The ⁵G terms of h¹² with contact repulsion: a test of Hund's first rule by pair counting

Twelve spin-½ fermions occupy the 22 states of one l = 5 shell, without spin–orbit coupling. With n_λ the number of pairs of orbital angular momentum λ,
H = 100 n₀ + 26 n₂ + 15 n₄ + 12 n₆ + 12 n₈ + 18 n₁₀,
scaled and rounded from a contact repulsion. Bound E, the lowest of the 157 ⁵G terms, and compare it with the term that Hund's rules pick.

Bounds are rounded outwards (lower ones down, upper ones up), and the distance to Hund's term up. Gaps and percentages come from the printed numbers.

Hund's term ¹¹H occurs once and contains the determinant with m = 5, …, −5 up and m = 5 down. That has n₀ = 1/11, n₁ = 36/11, n₂ = 5/11, n₃ = 84/11, n₄ = 9/11, n₅ = 12, n₆ = 13/11, n₇ = 180/11, n₈ = 17/11, n₉ = 228/11 and n₁₀ = 21/11, so E(¹¹H) ≈ 100.27.

Minimizing ⟨H⟩ over mean n_λ ≥ 0, under conditions that every state obeys, bounds E from below. Of the 66 pairs, spin 2 makes Y = n₁ + n₃ + n₅ + n₇ + n₉ = S(S + 1)/2 + 3·12·10/8 = 48 triplets. L = 4 fixes X = 2 n₁ + 6 n₂ + 12 n₃ + 20 n₄ + 30 n₅ + 42 n₆ + 56 n₇ + 72 n₈ + 90 n₉ + 110 n₁₀ at 20 + 12·10·30 = 3620. So E ≥ 216.0, at n₆ = 182/15, n₇ = 48 and n₈ = 88/15. The squares of the charge and spin multipoles of rank k ≤ 10 can't be negative: G_k = 12 + 2 Σ R_k n_λ ≥ 0 and G′_k = 36 + 2 (Σ_(λ odd) − 3 Σ_(λ even)) R_k n_λ ≥ 0, with the 6j symbol R_k = 11(−1)^λ{5 5 λ; 5 5 k}. The ten holes form pairs too. In a channel of w = 2λ + 1 (singlet) or 3(2λ + 1) (triplet) states, reordering the operators counts h_λ = n_λ + w(1 − 2·12/22) ≥ 0 of them, so n₀ ≥ 1/11, n₁ ≥ 9/11, n₂ ≥ 5/11, n₃ ≥ 21/11, n₄ ≥ 9/11, n₅ ≥ 3, n₆ ≥ 13/11, n₇ ≥ 45/11, n₈ ≥ 17/11, n₉ ≥ 57/11 and n₁₀ ≥ 21/11. With v particles unpaired (the seniority), the quasi-spin Casimir gives n₀ = (12 − v)(12 − v)/44. The levels divide into 3 with v = 4, 20 with v = 6, 62 with v = 8 and 72 with v = 10, so n₀ ≤ 16/11.

Each step imposes the violated condition that raises the bound most. Only the closest runners-up are named, and bounds come from the unrounded minima.
1. Imposing n₁₀ ≥ 21/11 gives E ≥ 227.4, at n₆ ≈ 14.55, n₇ = 48, n₈ ≈ 1.54 and n₁₀ = 21/11. In its place, n₀ ≥ 1/11 would give 224.0, n₂ ≥ 5/11 would give 222.3 and n₄ ≥ 9/11 would give 218.4.
2. Imposing n₀ ≥ 1/11 gives E ≥ 235.4, at n₀ = 1/11, n₆ = 43/3, n₇ = 48, n₈ = 5/3 and n₁₀ = 21/11. In its place, n₂ ≥ 5/11 would give 233.8, n₄ ≥ 9/11 would give 229.9 and n₁ ≥ 9/11 would give no gain.
3. Imposing n₂ ≥ 5/11 gives E ≥ 241.8, at n₀ = 1/11, n₂ = 5/11, n₆ = 40/3, n₇ = 48, n₈ = 73/33 and n₁₀ = 21/11. In its place, n₄ ≥ 9/11 would give 237.9.
4. Imposing n₄ ≥ 9/11 gives E ≥ 244.2, at n₀ = 1/11, n₂ = 5/11, n₄ = 9/11, n₆ ≈ 11.92, n₇ = 48, n₈ ≈ 2.81 and n₁₀ = 21/11. In its place, n₁ ≥ 9/11 would give no gain.
5. Imposing n₁ ≥ 9/11 gains nothing, but moves the minimum to n₀ = 1/11, n₁ = 9/11, n₂ = 5/11, n₄ = 9/11, n₆ ≈ 10.44, n₇ = 519/11, n₈ ≈ 4.28 and n₁₀ = 21/11.
6. Imposing n₃ ≥ 21/11 gains nothing, but moves the minimum to n₀ = 1/11, n₁ = 9/11, n₂ = 5/11, n₃ = 21/11, n₄ = 9/11, n₆ ≈ 7.64, n₇ = 498/11, n₈ ≈ 7.08 and n₁₀ = 21/11.
7. Imposing n₅ ≥ 3 gains nothing, but moves the minimum to n₀ = 1/11, n₁ = 9/11, n₂ = 5/11, n₃ = 21/11, n₄ = 9/11, n₅ = 3, n₆ ≈ 5.04, n₇ = 465/11, n₈ ≈ 9.68 and n₁₀ = 21/11.
8. Imposing n₉ ≥ 57/11 gains nothing, but moves the minimum to n₀ = 1/11, n₁ = 9/11, n₂ = 5/11, n₃ = 21/11, n₄ = 9/11, n₅ = 3, n₆ ≈ 10.92, n₇ = 408/11, n₈ ≈ 3.81, n₉ = 57/11 and n₁₀ = 21/11.
9. G₂ = 12 + (390 n₀ + 351 n₁ + 277 n₂ + 176 n₃ + 60 n₄ − 55 n₅ − 149 n₆ − 198 n₇ − 174 n₈ − 45 n₉ + 225 n₁₀)/195 is −33.0 there. Imposing G₂ ≥ 0 gains nothing, but moves the minimum to n₀ = 1/11, n₁ ≈ 8.17, n₂ = 5/11, n₃ = 21/11, n₄ = 9/11, n₅ = 3, n₆ = 162/11, n₇ ≈ 14.71, n₉ ≈ 20.21 and n₁₀ = 21/11.
10. Imposing n₈ ≥ 17/11 gains nothing, but moves the minimum to n₀ = 1/11, n₁ = 373/44, n₂ = 5/11, n₃ = 21/11, n₄ = 9/11, n₅ = 3, n₆ = 145/11, n₇ ≈ 15.27, n₈ = 17/11, n₉ ≈ 19.35 and n₁₀ = 21/11.
11. G₃ = 12 − (2730 n₀ + 2184 n₁ + 1232 n₂ + 129 n₃ − 805 n₄ − 1260 n₅ − 1036 n₆ − 168 n₇ + 924 n₈ + 1260 n₉ − 900 n₁₀)/1365 is −4.85 there. Imposing G₃ ≥ 0 gains nothing, but moves the minimum to n₀ = 1/11, n₁ = 155/22, n₂ = 5/11, n₃ = 21/11, n₄ = 9/11, n₅ ≈ 7.36, n₆ = 145/11, n₇ ≈ 11.28, n₈ = 17/11, n₉ ≈ 20.41 and n₁₀ = 21/11.
12. G₅ = 12 − (156 n₀ + 78 n₁ − 22 n₂ − 72 n₃ − 40 n₄ + 33 n₅ + 59 n₆ − 6 n₇ − 66 n₈ + 45 n₉ − 9 n₁₀)/78 is −15.4 there. Imposing G₅ ≥ 0 gains nothing, but moves the minimum to n₀ = 1/11, n₁ ≈ 5.41, n₂ = 5/11, n₃ = 21/11, n₄ = 9/11, n₅ ≈ 19.00, n₆ ≈ 2.37, n₇ ≈ 4.51, n₈ ≈ 12.35, n₉ ≈ 17.17 and n₁₀ = 21/11.
13. G₈ = 12 + (41990 n₀ − 8398 n₁ − 18734 n₂ + 14212 n₃ + 6460 n₄ − 17765 n₅ + 14611 n₆ − 6897 n₇ + 2001 n₈ − 335 n₉ + 25 n₁₀)/20995 is −3.8 there. Imposing G₈ ≥ 0 gains nothing, but moves the minimum to n₀ = 1/11, n₁ ≈ 5.05, n₂ = 5/11, n₃ ≈ 3.20, n₄ = 9/11, n₅ ≈ 16.25, n₆ ≈ 3.98, n₇ ≈ 5.90, n₈ ≈ 10.75, n₉ ≈ 17.59 and n₁₀ = 21/11.
14. G′₅ = 36 + (156 n₀ − 26 n₁ − 22 n₂ + 24 n₃ − 40 n₄ − 11 n₅ + 59 n₆ + 2 n₇ − 66 n₈ − 15 n₉ − 9 n₁₀)/26 is −2.68 there. Imposing G′₅ ≥ 0 gains nothing, but moves the minimum to n₀ = 1/11, n₁ ≈ 4.96, n₂ = 5/11, n₃ ≈ 3.54, n₄ = 9/11, n₅ ≈ 15.54, n₆ ≈ 4.40, n₇ ≈ 6.26, n₈ ≈ 10.33, n₉ ≈ 17.71 and n₁₀ = 21/11.
Now all 31 hold. The linear program's multipliers give a certificate, in which no term after the first is negative in this sector. Using Σ n_λ = 66,
H = 2687/11 + 6 h₁₀ + 88 h₀ + 14 h₂ + 3 h₄ − 12 (Y − 48) ≥ 2687/11.

The best ⁵G vector in 2,555 determinants, with n_λ ≈ 0.09, 3.35, 0.67, 7.04, 2.19, 9.54, 5.06, 11.36, 6.75, 16.71, 3.24, gives E ≤ 259.4. Its excess of 15.2 over 244.2 comes from the certificate's terms (multiplier times value in the unrounded state), led by 6·1.33 for h₁₀ (53%), 3·1.37 for h₄ (27%) and 14·0.215 for h₂ (20%). The linear program (8 ms) leaves a gap of 9.5% of 159.2, that vector's distance to ¹¹H. For O cubic in the fermion operators, O†O + OO† ≥ 0 has no three-body part. These T1 and T2 conditions (0.2 s) raise the bound to 252.5 (gap 4.3%).
So 152.2 ≤ E − E(¹¹H) ≤ 159.2, with the lower bound from the run with T1 and T2, whose own certificate isn't printed. The ⁵G terms obey Hund's first rule, as the sum rules already show.

Lower and upper bounds on the lowest term of each of these types, measured from ¹¹H:
term | how many | linear program | + T1, T2 | at most
⁵S | 24 | 143.9 | 151.8 | 168.9
⁵P | 53 | 143.9 | 151.7 | 165.5
⁵D | 101 | 143.9 | 151.8 | 161.1
⁵F | 120 | 143.9 | 152.0 | 159.8
⁵G | 157 | 143.9 | 152.2 | 159.2
⁵H | 168 | 143.9 | 152.5 | 159.5
⁵I | 189 | 143.9 | 152.9 | 160.1
⁵K | 187 | 143.9 | 153.3 | 160.9
⁵L | 196 | 143.9 | 153.8 | 161.6